Cutting planes from counting electrons and coupling spins: 6 electrons in 7 orbitals of MnHN⁻

MnHN⁻, bent to 120°. It lies in the xy plane. Bond lengths in Å: Mn–H 1.67; Mn–N 1.60. We keep 6 electrons in 7 localized ROHF/def2-SVP orbitals of the quintet, and freeze the other 28. Filled in the mean field: 1 = σ(Mn–N). Half filled: 2 = dxz(Mn), 3 = d(Mn), 4 = sd(Mn), 5 = dyz(Mn). Empty: 6 = σ*(H–Mn–N), 7 = outer hybrid(Mn). Outer orbitals lie beyond the valence shells.

H = Σ h_pq E_pq + ½ Σ (pq|rs)(E_pq E_rs − δ_qr E_ps), where E_pq = a_p†a_q + b_p†b_q, and a and b annihilate up and down electrons. Our bounds are for this finite model, defined by these rounded integrals, with h_pq = h_qp, (pq|rs) = (qp|rs) = (rs|pq) and all others zero. Repulsion integrals under 10 were replaced by their mean field. All energies are in millihartree.
h11 = −2886, h22 = −3465, h33 = −3402, h44 = −3089, h55 = −3339, h66 = −1731, h77 = −1662, h13 = 56, h14 = 333, h16 = 94, h27 = 36, h34 = 112, h36 = −261, h46 = −533, h57 = 580
(11|11) = 649, (11|22) = 474, (11|33) = 466, (11|44) = 457, (11|55) = 488, (11|66) = 375, (11|77) = 328, (22|22) = 862, (22|33) = 805, (22|44) = 700, (22|55) = 761, (22|66) = 400, (22|77) = 462, (33|33) = 823, (33|44) = 682, (33|55) = 749, (33|66) = 396, (33|77) = 461, (44|44) = 672, (44|55) = 673, (44|66) = 382, (44|77) = 424, (55|55) = 789, (55|66) = 396, (55|77) = 466, (66|66) = 323, (66|77) = 313, (77|77) = 391
(14|14) = 22, (16|16) = 61, (23|23) = 19, (24|24) = 29, (25|25) = 31, (27|27) = 13, (34|34) = 30, (35|35) = 30, (36|36) = 19, (37|37) = 18, (45|45) = 26, (46|46) = 52, (47|47) = 15, (57|57) = 79, (67|67) = 27
(11|13) = −11, (11|14) = −28, (11|16) = 88, (11|34) = −10, (11|36) = 31, (11|46) = 80, (11|57) = −82, (22|13) = −13, (22|14) = −76, (22|16) = −52, (22|27) = −20, (22|34) = −38, (22|36) = 72, (22|46) = 134, (22|57) = −153, (33|13) = −15, (33|14) = −74, (33|16) = −51, (33|27) = −17, (33|34) = −34, (33|36) = 75, (33|46) = 130, (33|57) = −146, (44|14) = −72, (44|16) = −45, (44|34) = −31, (44|36) = 56, (44|46) = 124, (44|57) = −125, (55|13) = −20, (55|14) = −77, (55|16) = −46, (55|27) = −17, (55|34) = −20, (55|36) = 69, (55|46) = 134, (55|57) = −161, (66|14) = −22, (66|36) = 22, (66|46) = 45, (66|57) = −41, (77|14) = −30, (77|16) = −27, (77|36) = 20, (77|46) = 45, (77|57) = −36
(14|16) = 15, (14|36) = −11, (14|46) = −27, (14|57) = 24, (24|35) = 10, (34|57) = 10, (36|46) = 19, (36|57) = −28, (37|67) = −14, (46|57) = −48, (47|67) = −13

How far can a lower bound on the energy E of the lowest quintet be raised by linear inequalities that can be derived by hand, with no new matrix conditions? The variational 2-RDM (two-electron reduced density matrix) lower bound, or bootstrap, is a semidefinite program. Its unknowns are the one- and two-body moments (expectation values), and it minimizes ⟨H⟩ under conditions that the true state meets. The moments that it finds, the minimizer, need not be those of any state. They can be taken real, and averaged over spin rotations and the changes of orbitals' signs that leave H unchanged. For an open shell, averaging over rotations makes the program smaller but the bound weaker. We start with the sum rules ⟨N⟩ = 6, ⟨E_pq N⟩ = 6⟨E_pq⟩ and ⟨S²⟩ = 6, and with ⟨O†O⟩ ≥ 0 for every O that removes two electrons (the P condition), adds two (Q) or moves one (G). At each step we try several further conditions, and keep the cheapest that gains at least nine tenths as much as the best.

For orbital 1, say, α1 = a1†a1, β1 = b1†b1, α1′ = 1 − α1, n1 = E11, m1 = 2 − n1, q1 = n1 − 1, S1 is its spin, and z1, s1 and d1 project on zero, single and double occupation. A configuration lists the number of electrons in each orbital. The upper bound comes from a truncated configuration-interaction (CI) trial state, here CI in the configurations 2111100, 1111110, 2110110, 2110011, 0111120, 1112100, 2101011, 1112001, 2111001, 1102110, 0112110 and 1111011, at −10475.023. Its main configurations, with their weights rounded down, are 2111100 98.5%, 1111110 0.40%, 2110110 0.26%, 2110011 0.24%, 0111120 0.24%, 1112100 0.10%. We build several such states with the help of full CI, which is affordable here, and pick one with a small error. Full CI also guides the search, by showing how much is left to gain. Numbers are computed in floating point unless they are called proved. Proved bounds are rounded outwards. Unproved energies and gains can be off by 1 in their last digit, as we round them so that they add up. Working uses the printed numbers, an expectation value given without working uses the unrounded moments, and a 0 may be a small number rounded.

Step 1. P, Q and G give −10479.510, which leaves a gap of 4.487. We show a few of the moments, rounded, in units of 10⁻⁴. We mostly pick ones that differ a lot from the trial state's, or that a test below depends on.
moment | meaning | trial state | minimizer
d6 | σ*(H–Mn–N) doubly occupied | 24 | 52
z1 | σ(Mn–N) empty | 26 | 61
m1n7 | holes in σ(Mn–N) times electrons in outer hybrid(Mn) | 6 | 116
S1·S2 | spin correlation of σ(Mn–N) and dxz(Mn) | 6 | 37
S2·S6 | spin correlation of dxz(Mn) and σ*(H–Mn–N) | 24 | 45
S5·S7 | spin correlation of dyz(Mn) and outer hybrid(Mn) | 0 | −34
E61² | a pair from σ(Mn–N) to σ*(H–Mn–N) | −974 | −1397
Against the trial state, the minimizer changes the terms of H that move no electrons by +5.93. Among the others, it saves most on moving a pair from σ(Mn–N) to σ*(H–Mn–N) (−2.58), then two electrons from sd(Mn) and dyz(Mn) to σ*(H–Mn–N) and outer hybrid(Mn) (−2.55), then two electrons from σ(Mn–N) and dyz(Mn) to sd(Mn) and outer hybrid(Mn) (−1.36).

To find the numbered tests, we scan thousands of simple inequalities at the minimizer, and pick a few that it breaks, favouring short ones with a large estimated gain. For contrast, we sometimes add one that it meets.

(1) W = S1·S4 − 3 S1·S2 vanishes unless σ(Mn–N) has an unpaired electron. If only orbital 4 has one too, W ≥ −¾, and if only 2 has, W ≥ −¾. If both have, W is −½ in the quartet and ½ ± ½√13 in the doublets. So, rounding down, W ≥ −(11/8) s1.
⟨(11/8) s1 + S1·S4 − 3 S1·S2⟩ = (11/8)(55) + (−57) − 3(37) ≈ −92, which is impossible. The trial state gives 36. Mixing in 92/128 ≈ 72% of the trial state would repair it, so alone it can close at most that much of the gap.

(2) The spin of dxz(Mn) can couple to σ*(H–Mn–N) only while that holds one electron, and S2·S6 is −¾ in a singlet and ¼ in a triplet. So S2·S6 ≤ ¼ s6.
⟨¼ s6 − S2·S6⟩ = ¼(78) − 45 = −25.5, which is impossible. The trial state gives 1.7.

(3) While dxz(Mn) holds one electron, the other orbitals have spin 3/2 or 5/2, to make 2 in all. Then S2·S = ½(S² + S2² − (S − S2)²) is 3/2 or −1. So S2·S ≤ (3/2) s2.
⟨S2·S⟩ = ⟨¾ s2 + S1·S2 + S2·S3 + S2·S4 + S2·S5 + S2·S6 + S2·S7⟩ = ¾(9994) + 37 + 2495 + 2481 + 2492 + 45 + 17 = 15062.5
⟨(3/2) s2 − S2·S⟩ = (3/2)(9994) − 15062.5 = −71.5, which is impossible. The trial state gives 0.2.

A condition's cost is its number of Lagrange multipliers: one for an equation or inequality, and r(r + 1)/2 for each spin block with r rows, which makes 3724 for P, Q and G. Its gain is the rise in the bound when we add it and solve again.
condition | cost | gain
(1) alone | 1 | 0.119
(2) alone | 1 | 0.121
(3) alone | 1 | 0.420
(1), (2) and (3) | 3 | 0.421
(3) for every choice of orbitals | 7 | 0.633
(2) for every choice of orbitals | 42 | 0.374
(1) for every choice of orbitals | 210 | 0.230
We keep (3) for every choice of orbitals, and the gap falls to 3.854.

Step 2.
moment | meaning | trial state | minimizer
m1 | holes in σ(Mn–N) | 111 | 178
m1n6 | holes in σ(Mn–N) times electrons in σ*(H–Mn–N) | 144 | 259
m1q2 | holes in σ(Mn–N) times excess electrons in dxz(Mn) | 0 | −26
q2n7 | excess electrons in dxz(Mn) times electrons in outer hybrid(Mn) | 0 | −7
E61² | a pair from σ(Mn–N) to σ*(H–Mn–N) | −974 | −1362

(4) X = q2 + q5 + n7, the electrons in dxz(Mn), dyz(Mn) and outer hybrid(Mn) less 2, takes integer values, so X² ≥ X.
⟨X⟩ = ⟨q2 + q5 + n7⟩ = −3 + (−29) + 71 = 39
⟨X²⟩ = ⟨2 + n7 − s2 − s5 + 2 d7 + 2 q2q5 + 2 q2n7 + 2 q5n7⟩ = 20000 + 71 − 9997 − 9970 + 2(3) + 2(−1) + 2(−7) + 2(−37) = 20
⟨½X(X − 1)⟩ = ½(20) − ½(39) = −9.5, which is impossible. The trial state gives 0.

(5) X = α4 + α6 − α1′ takes integer values, so X(X − 1) ≥ 0.
⟨½X(X − 1)⟩ = ⟨α1′ − α1′α4 − α1′α6 + α4α6⟩ = 89 − 59 − 64 + 26 = −8, which is impossible. The trial state gives 3.1. So alone it can close at most 8/11.1 ≈ 72% of the gap.

(6) An orbital that is empty or doubly occupied acts as a spin ½ (Anderson's pseudospin), which adding a pair flips. W = ¼[(n1 − 1)(n2 − 1) − (E12² + E21²)] is a product of the pseudospins of σ(Mn–N) and dxz(Mn). It is ¼ or −¾ if neither is singly occupied, and otherwise 0. So W ≤ ¼(1 − s2).
⟨¼(1 − s2) − W⟩ = ⟨¼ − ¼ q2 − ¼ s2 + ¼ m1q2 + ½ E21²⟩ = 2500 − ¼(−3) − ¼(9997) + ¼(−26) + ½(0) = −5, which is impossible. The trial state gives 0.

condition | cost | gain
(4) alone | 1 | 0.018
(5) alone | 1 | 0.089
(6) alone | 1 | 0.011
(4) for every choice of orbitals | 35 | 0.023
(5) for every choice of orbitals | 35 | 0.089
(6) for every choice of orbitals | 42 | 0.018
(2) for every choice of orbitals | 42 | 0.149
(1) for every choice of orbitals | 210 | 0.059
We keep (2) for every choice of orbitals, and the gap falls to 3.705.

Step 3.
moment | meaning | trial state | minimizer
m1 | holes in σ(Mn–N) | 111 | 182
q5 | excess electrons in dyz(Mn) | −41 | −27
q2n6 | excess electrons in dxz(Mn) times electrons in σ*(H–Mn–N) | 0 | −18
S1·S5 | spin correlation of σ(Mn–N) and dyz(Mn) | 4 | 18
E61² | a pair from σ(Mn–N) to σ*(H–Mn–N) | −974 | −1342

(7) Let T = S1 + S4 + S6, the spin of σ(Mn–N), sd(Mn) and σ*(H–Mn–N), and R = S − T. They must couple to spin 2, so T·S = ½(S² + T² − R²) is 0 if T² = 0, and otherwise has these ranges: T² = ¾, −1 to 3/2; T² = 2, −2 to 3; T² = 15/4, −3 to 9/2. So 3 + 6 T² − 5 T·S ≥ 0.
⟨T²⟩ = ⟨¾ s1 + ¾ s4 + ¾ s6 + 2 S1·S4 + 2 S1·S6 + 2 S4·S6⟩ = ¾(72) + ¾(9942) + ¾(83) + 2(−45) + 2(3) + 2(−16) ≈ 7457
⟨T·R⟩ = ⟨S1·S2 + S1·S3 + S1·S5 + S1·S7 + S2·S4 + S3·S4 + S4·S5 + S4·S7 + S2·S6 + S3·S6 + S5·S6 + S6·S7⟩ = 12 + 18 + 18 + 3 + 2485 + 2482 + 2474 + (−5) + 21 + 21 + 14 + 12 = 7555
With T·S = T² + T·R, ⟨3 + 6 T² − 5 T·S⟩ = ⟨3 + T² − 5 T·R⟩ = 30000 + 7457 − 5(7555) = −318, which is impossible. The trial state gives 4.2.

(8) W = ¼[(n2 − 1)(n6 − 1) − (E26² + E62²)] is a product of the pseudospins of dxz(Mn) and σ*(H–Mn–N). It is ¼ or −¾ if neither is singly occupied, and otherwise 0. So W ≥ −¾(1 − s2).
⟨¾(1 − s2) + W⟩ = ⟨¾ − ¼ q2 − ¾ s2 + ¼ q2n6 − ½ E62²⟩ = 7500 − ¼(−2) − ¾(9998) + ¼(−18) − ½(0) = −2.5, which is impossible. The trial state gives 0.

(9) X = q5 + n7, the electrons in dyz(Mn) and outer hybrid(Mn) less 1, takes integer values, so X² ≥ X.
⟨X⟩ = ⟨q5 + n7⟩ = −27 + 70 = 43
⟨X²⟩ = ⟨1 + n7 − s5 + 2 d7 + 2 q5n7⟩ = 10000 + 70 − 9972 + 2(3) + 2(−40) = 24
⟨½X(X − 1)⟩ = ½(24) − ½(43) = −9.5, which is impossible. The trial state gives 0.

A triangle inequality says that the probabilities of an occupation pattern on three spin orbitals and of its opposite have a nonnegative sum.
condition | cost | gain
(7) alone | 1 | 0.263
(8) alone | 1 | 0.010
(9) alone | 1 | 0.026
(5) alone | 1 | 0.045
(9) for every choice of orbitals | 21 | 0.026
(7) for every choice of orbitals | 35 | 0.331
(5) for every choice of orbitals | 35 | 0.045
(8) for every choice of orbitals | 42 | 0.010
all triangle inequalities | 728 | 0.062
We keep (7) for every choice of orbitals, and the gap falls to 3.374.

Step 4. The unit is now 10⁻⁵.
moment | meaning | trial state | minimizer
m1 | holes in σ(Mn–N) | 1114 | 1877
m1n6 | holes in σ(Mn–N) times electrons in σ*(H–Mn–N) | 1441 | 2563
q2n6 | excess electrons in dxz(Mn) times electrons in σ*(H–Mn–N) | 0 | −119
S5·S7 | spin correlation of dyz(Mn) and outer hybrid(Mn) | 0 | −222
E61² | a pair from σ(Mn–N) to σ*(H–Mn–N) | −9741 | −13450
Against the trial state, the minimizer changes the terms of H that move no electrons by +4.52. Among the others, it saves most on moving a pair from σ(Mn–N) to σ*(H–Mn–N) (−2.26), then two electrons from sd(Mn) and dyz(Mn) to σ*(H–Mn–N) and outer hybrid(Mn) (−1.56), then two electrons from d(Mn) and dyz(Mn) to σ*(H–Mn–N) and outer hybrid(Mn) (−1.08).

(10) The spin of outer hybrid(Mn) can't pair fully with σ(Mn–N) and dyz(Mn) at once. They have spin j ≤ 1, and its product with a spin ½ is at least −(j + 1)/2. So S7·(S1 + S5) ≥ −s7.
⟨s7 + S1·S7 + S5·S7⟩ = 530 + (−101) + (−222) = 207, so it holds. The trial state gives 424.

(11) X = m1 − q4 − n6, or 3 less the electrons in σ(Mn–N), sd(Mn) and σ*(H–Mn–N), takes integer values, so X² ≥ X.
⟨X⟩ = ⟨m1 − q4 − n6⟩ = 1877 − (−302) − 1816 = 363
⟨X²⟩ = ⟨1 + m1 + n6 + 2 z1 − s4 + 2 d6 − 2 m1q4 − 2 m1n6 + 2 q4n6⟩ = 100000 + 1877 + 1816 + 2(556) − 99407 + 2(467) − 2(115) − 2(2563) + 2(−426) = 124
⟨½X(X − 1)⟩ = ½(124) − ½(363) = −119.5, which is impossible. The trial state gives 88. So alone it can close at most 119.5/207.5 ≈ 58% of the gap.

(12) X = α2 + β2 + α3 + β3 + α6 − 2 takes integer values, so X(X − 1) ≥ 0.
⟨½X(X − 1)⟩ = ⟨3 − 2 α2 − 2 β2 − 2 α3 − 2 β3 − 2 α6 + α2β2 + α2α3 + β2α3 + α2β3 + β2β3 + α2α6 + β2α6 + α3β3 + α3α6 + β3α6⟩ = 300000 − 2(49995) − 2(49995) − 2(49974) − 2(49974) − 2(908) + 0 + 33278 + 16696 + 16696 + 33278 + 483 + 366 + 6 + 479 + 332 = −78, which is impossible. The trial state gives 44. So alone it can close at most 78/122 ≈ 64% of the gap.

condition | cost | gain
(11) alone | 1 | 0.057
(12) alone | 1 | 0.019
(5) alone | 1 | 0.000
(11) and (12) | 2 | 0.067
(11) for every choice of orbitals | 35 | 0.074
(10) for every choice of orbitals | 105 | 0.000
(12) for every choice of orbitals | 105 | 0.019
all triangle inequalities | 728 | 0.025
We keep (11) and (12), and the gap falls to 3.307.

One more scan finds no promising inequality that differs much from the earlier tests, so we stop.

Erdahl's T1 condition is ⟨O†O + OO†⟩ ≥ 0 for any sum O of products of three annihilators. The three-body terms cancel. T2 is like T1, but for products of a creator followed by two annihilators. T2′ extends T2 by letting each of its two squares add its own single annihilators, on any of the same orbitals, to O.
These four additions cost 86, and close 26% of the gap. Leaving out each addition in turn would lose 0.309, 0.008, 0.358 and 0.067. For comparison, P, Q and G would leave 2.114 with all of T1 at a cost of 6958, or 0.119 with all of T2′ at a cost of 74781. On top of all of T2′, our inequalities would add next to nothing.

For the member of the multiplet with Sz = S, which S₊ annihilates, instead of the average over rotations, P, Q and G alone would cost 10675 and leave an energy gap of 0.095.

For the conditions that we kept, the Lagrange multipliers write H as a constant plus terms with nonnegative expectation values (a sum-of-squares certificate, too long to print). Rounding them and the trial state, checking in exact arithmetic and rounding the result outwards proves −10478.331 ≤ E ≤ −10475.023.
Evaluating the certificate in the trial state shows where the remaining gap is, rounded so as to add up: 0.890 in P, 0.224 in Q, 2.085 in G, 0.005 in (3) for every choice of orbitals, 0.010 in (2) for every choice of orbitals, 0.013 in (7) for every choice of orbitals and 0.080 in (11) and (12). Full CI gives −10475.077, so 0.054 of the gap is the trial state's own error.